Density-matrix bounds for triplet difluorocarbene (CF₂) as F1–C–F2 bends, (6e, 6o)

The model geometry, chosen for the triplet, is C2v, with these bond lengths in Å: each C–F 1.31. Angle: F1–C–F2 120°. From there the angle F1–C–F2 is set to θ = 90°, 105°, 120°, 135°, 150°, 165° and 180°. At each point H is the Coulomb Hamiltonian of 6 electrons in the 6 natural orbitals of a ³B₁ CASSCF/cc-pVDZ solution, with 9 inner orbitals (4 a₁, 1 a₂, 1 b₁, 3 b₂) kept full. This finite model is defined by its integrals in double precision, and its lower bounds say nothing about the continuum.

Orbitals at 120° (C2v labels; main atomic weights):
1 (a₁): σ(C–F); F 2p 64%, C 2s 28%
2 (b₂): σ(C–F); F 2p 71%, C 2p 25%
3 (a₁): on C; C 2p 45%, C 2s 43%
4 (b₁): C 2pπ
5 (a₁): σ*(C–F); C 2p 35%, C 2s 24%, F 2p 24%, non-valence 10%
6 (b₂): σ*(C–F); C 2p 56%, F 2p 19%, non-valence 16%

E(θ) is H's lowest triplet eigenvalue, in millihartree (mEh) from −236.617 hartree. The correlation energy will mean its depth below Φ, the high-spin determinant of these orbitals with most weight in that state. How do the lower bounds hold up along this path, and what do they prove about its shape?

Energy bounds are rounded outwards (lower ones down, upper ones up). The gaps and percentages that follow come from the printed numbers, and are rounded up where marked ≤.

⟨H⟩ is linear in the one- and two-electron density matrices (the moments), so its minimum under conditions that every state obeys is a lower bound, here certified in interval arithmetic. The minimizing moments are called the optimum. With annihilators a, occupations n = a†a and their total N, ⟨B†B⟩ ≥ 0 for any linear combination B of monomials aa (D), a†a† (Q) or a†a (G). For aaa (T1) or a†aa (T2), the three-electron terms cancel in ⟨B†B + BB†⟩ ≥ 0. With S_z = S = 1, the sum rules are ⟨X(N↑ − 4)⟩ = ⟨X(N↓ − 2)⟩ = ⟨XS₊⟩ = 0 for X = 1 or a†a.

Full CI gives the trial state Ψ (³B₁), which is numerically exact, so the gaps below are the lower bounds' own slack.
θ | natural occupations | weight of Φ | correlation energy | E ≤
90° | 1.98 1.98 1.00 1.00 0.02 0.02 | 0.98 | 49.5 | 4.795
105° | 1.98 1.98 1.00 1.00 0.02 0.02 | 0.98 | 47.7 | −38.597
120° | 1.98 1.98 1.00 1.00 0.02 0.02 | 0.98 | 47.5 | −47.696
135° | 1.98 1.98 1.00 1.00 0.02 0.02 | 0.98 | 48.7 | −36.911
150° | 1.98 1.98 1.00 1.00 0.03 0.02 | 0.98 | 51.1 | −11.431
165° | 1.97 1.97 1.00 1.00 0.04 0.02 | 0.97 | 54.7 | 26.800
180° | 1.97 1.96 1.00 1.00 0.05 0.02 | 0.96 | 61.2 | 77.139

Lower bounds, with each gap as a share of the correlation energy:
θ | DQ | DQG | DQG+T1 | DQG+T1+T2
90° | −29.9 (70%) | 3.545 (2.5%) | 4.702 (0.19%) | 4.792 (0.0061%)
105° | −70.5 (67%) | −39.715 (2.3%) | −38.661 (0.13%) | −38.599 (≤ 0.0042%)
120° | −78.9 (66%) | −48.786 (2.3%) | −47.761 (0.14%) | −47.699 (0.0063%)
135° | −68.7 (65%) | −38.009 (2.3%) | −36.984 (0.15%) | −36.913 (≤ 0.0042%)
150° | −44.3 (64%) | −12.552 (2.2%) | −11.519 (0.17%) | −11.433 (≤ 0.0040%)
165° | −7.8 (63%) | 25.621 (2.2%) | 26.683 (0.21%) | 26.796 (0.0073%)
180° | 40.2 (60%) | 75.806 (2.2%) | 76.975 (0.27%) | 77.134 (0.0082%)
mean seconds | 0.09 | 0.2 | 0.3 | 1.5

Next is the DQG optimum, uncertified. An eigenvalue is the least value of a condition's mean square over B with coefficients of norm 1 (– if above −10⁻⁵).
θ | DQG gap | largest difference from Ψ's occupations | T1 eigenvalue | T2 eigenvalue | gap closed by T1
90° | 1.250 | 0.0012 | −0.0016 | −0.0024 | 93%
105° | 1.118 | 0.0010 | −0.0013 | −0.0019 | 94%
120° | 1.090 | 0.0006 | −0.0012 | −0.0018 | 94%
135° | 1.098 | 0.0008 | −0.0013 | −0.0018 | 93%
150° | 1.121 | 0.0009 | −0.0013 | −0.0019 | 92%
165° | 1.179 | 0.0012 | −0.0015 | −0.0020 | 90%
180° | 1.333 | 0.0021 | −0.0020 | −0.0027 | 88%

At 120°, Ψ has the leading weights |221100⟩ 0.979, |111111⟩ 0.0069, |021120⟩ 0.0027 (digits are occupations of that point's natural orbitals, in order). The DQG optimum violates T1, for example on orbitals 1, 2 [σ(C–F)], 3 [on C] and 5 [σ*(C–F)]. Take B₁ = a₅↓a₂↓a₂↑, B₂ = a₅↓a₁↓a₁↑ and B₃ = a₅↓a₃↑a₁↓ (braces are anticommutators).
rounded mean of | Ψ | DQG
{B₁†, B₁} = n₂↑n₂↓n₅↓ + (1−n₂↑)(1−n₂↓)(1−n₅↓) = 1 − n₂↑ − n₂↓ − n₅↓ + n₂↑n₂↓ + n₂↑n₅↓ + n₂↓n₅↓ | 0.00652 | 0.00744
{B₂†, B₂} = n₁↑n₁↓n₅↓ + (1−n₁↑)(1−n₁↓)(1−n₅↓) | 0.00425 | 0.00336
{B₃†, B₃} = n₁↓n₃↑n₅↓ + (1−n₁↓)(1−n₃↑)(1−n₅↓) | 0.00428 | 0.00316
{B₁†, B₂} = [n₅↓ + (1−n₅↓)]a†₂↑a†₂↓a₁↓a₁↑ = a†₂↑a†₂↓a₁↓a₁↑ | 0.00457 | 0.00479
{B₁†, B₃} = [n₅↓ + (1−n₅↓)]a†₂↑a†₂↓a₃↑a₁↓ = a†₂↑a†₂↓a₃↑a₁↓ | −0.00192 | −0.00177
{B₂†, B₃} = −[n₁↓n₅↓ − (1−n₁↓)(1−n₅↓)]a†₁↑a₃↑ = (1 − n₁↓ − n₅↓)a†₁↑a₃↑ | 0.00036 | 0.00103
For B = B₁ − 2B₂ + B₃, the last column gives ⟨B†B + BB†⟩ = 0.00744 + 4×0.00336 + 0.00316 − 4×0.00479 − 2×0.00177 − 4×0.00103 = −0.00278, against 0.00424 in Ψ. Alone, this 3×3 block gives E ≥ −48.722, closing 5.9% of the gap.

That optimum also violates T2, for example on orbitals 1, 2 [σ(C–F)], 4 [C 2pπ] and 5, 6 [σ*(C–F)]. Take B₁ = a†₄↑a₅↓a₄↓, B₂ = a†₆↑a₅↓a₂↓ and B₃ = a†₅↑a₅↓a₁↓.
rounded mean of | Ψ | DQG
{B₁†, B₁} = (1−n₄↑)n₄↓n₅↓ + n₄↑(1−n₄↓)(1−n₅↓) = n₄↑ − n₄↑n₄↓ − n₄↑n₅↓ + n₄↓n₅↓ | 0.98930 | 0.98959
{B₂†, B₂} = n₂↓n₅↓(1−n₆↑) + (1−n₂↓)(1−n₅↓)n₆↑ | 0.00631 | 0.00687
{B₃†, B₃} = n₁↓(1−n₅↑)n₅↓ + (1−n₁↓)n₅↑(1−n₅↓) | 0.00488 | 0.00465
{B₁†, B₂} = −[n₅↓ + (1−n₅↓)]a†₄↓a†₆↑a₄↑a₂↓ = −a†₄↓a†₆↑a₄↑a₂↓ | −0.01489 | −0.01146
{B₁†, B₃} = −[n₅↓ + (1−n₅↓)]a†₄↓a†₅↑a₄↑a₁↓ = −a†₄↓a†₅↑a₄↑a₁↓ | 0.02826 | 0.03278
{B₂†, B₃} = −[n₅↓ + (1−n₅↓)]a†₂↓a†₅↑a₆↑a₁↓ = −a†₂↓a†₅↑a₆↑a₁↓ | −0.00524 | −0.00554
For B = B₁ − 21B₂ − 28B₃, the last column gives ⟨B†B + BB†⟩ = 0.98959 + 441×0.00687 + 784×0.00465 + 42×0.01146 − 56×0.03278 − 1176×0.00554 = −0.20454, against 0.47851 in Ψ. Alone, this 3×3 block gives E ≥ −48.777, closing 0.8% of the gap.

At 180°, where the DQG gap is largest in mEh, Ψ has the leading weights |221100⟩ 0.963, |111111⟩ 0.011, |201120⟩ 0.0073. The DQG optimum violates T1, for example on orbitals 1, 2 [σ(C–F)] and 5, 6 [σ*(C–F)]. Take B₁ = a₆↑a₁↓a₁↑ and B₂ = a₆↑a₅↑a₂↓.
rounded mean of | Ψ | DQG
{B₁†, B₁} = n₁↑n₁↓n₆↑ + (1−n₁↑)(1−n₁↓)(1−n₆↑) = 1 − n₁↑ − n₁↓ − n₆↑ + n₁↑n₁↓ + n₁↑n₆↑ + n₁↓n₆↑ | 0.0074 | 0.0063
{B₂†, B₂} = n₂↓n₅↑n₆↑ + (1−n₂↓)(1−n₅↑)(1−n₆↑) | 0.0013 | −0.0003
{B₁†, B₂} = [n₆↑ + (1−n₆↑)]a†₁↑a†₁↓a₅↑a₂↓ = a†₁↑a†₁↓a₅↑a₂↓ | 0.0025 | 0.0028
The last column's −0.0003 for B₂ is already impossible, and the cross term makes it worse. For B = B₁ − 2B₂, ⟨B†B + BB†⟩ = 0.0063 − 4×0.0003 − 4×0.0028 = −0.0061, against 0.0026 in Ψ. Alone, this 2×2 block gives E ≥ 75.865, closing 4.4% of the gap.

That optimum also violates T2, for example on orbitals 3 [C 2pπ] and 6 [σ*(C–F)]. For B = a†₆↑a₃↓a₃↑, {B†, B} = n₃↑n₃↓(1−n₆↑) + (1−n₃↑)(1−n₃↓)n₆↑ = n₆↑ + n₃↑n₃↓ − n₃↑n₆↑ − n₃↓n₆↑ has the rounded mean 0.0000 in Ψ, but −0.0011 in that optimum. Alone, this inequality gives E ≥ 75.856, closing 3.8% of the gap.

One point's lower bound and another's upper bound enclose E(180°) − E(120°), which the trial energies put at 124.835.
conditions | at least | at most | width over that
DQG | 75.806 − (−47.696) = 123.502 | 77.139 − (−48.786) = 125.925 | 1.9%
DQG+T1 | 76.975 − (−47.696) = 124.671 | 77.139 − (−47.761) = 124.9 | 0.18%
DQG+T1+T2 | 77.134 − (−47.696) = 124.83 | 77.139 − (−47.699) = 124.838 | 0.0064%
DQG proves that 120° is the lowest of these points in this orbital space, whereas DQ cannot rule out 105° or 135°.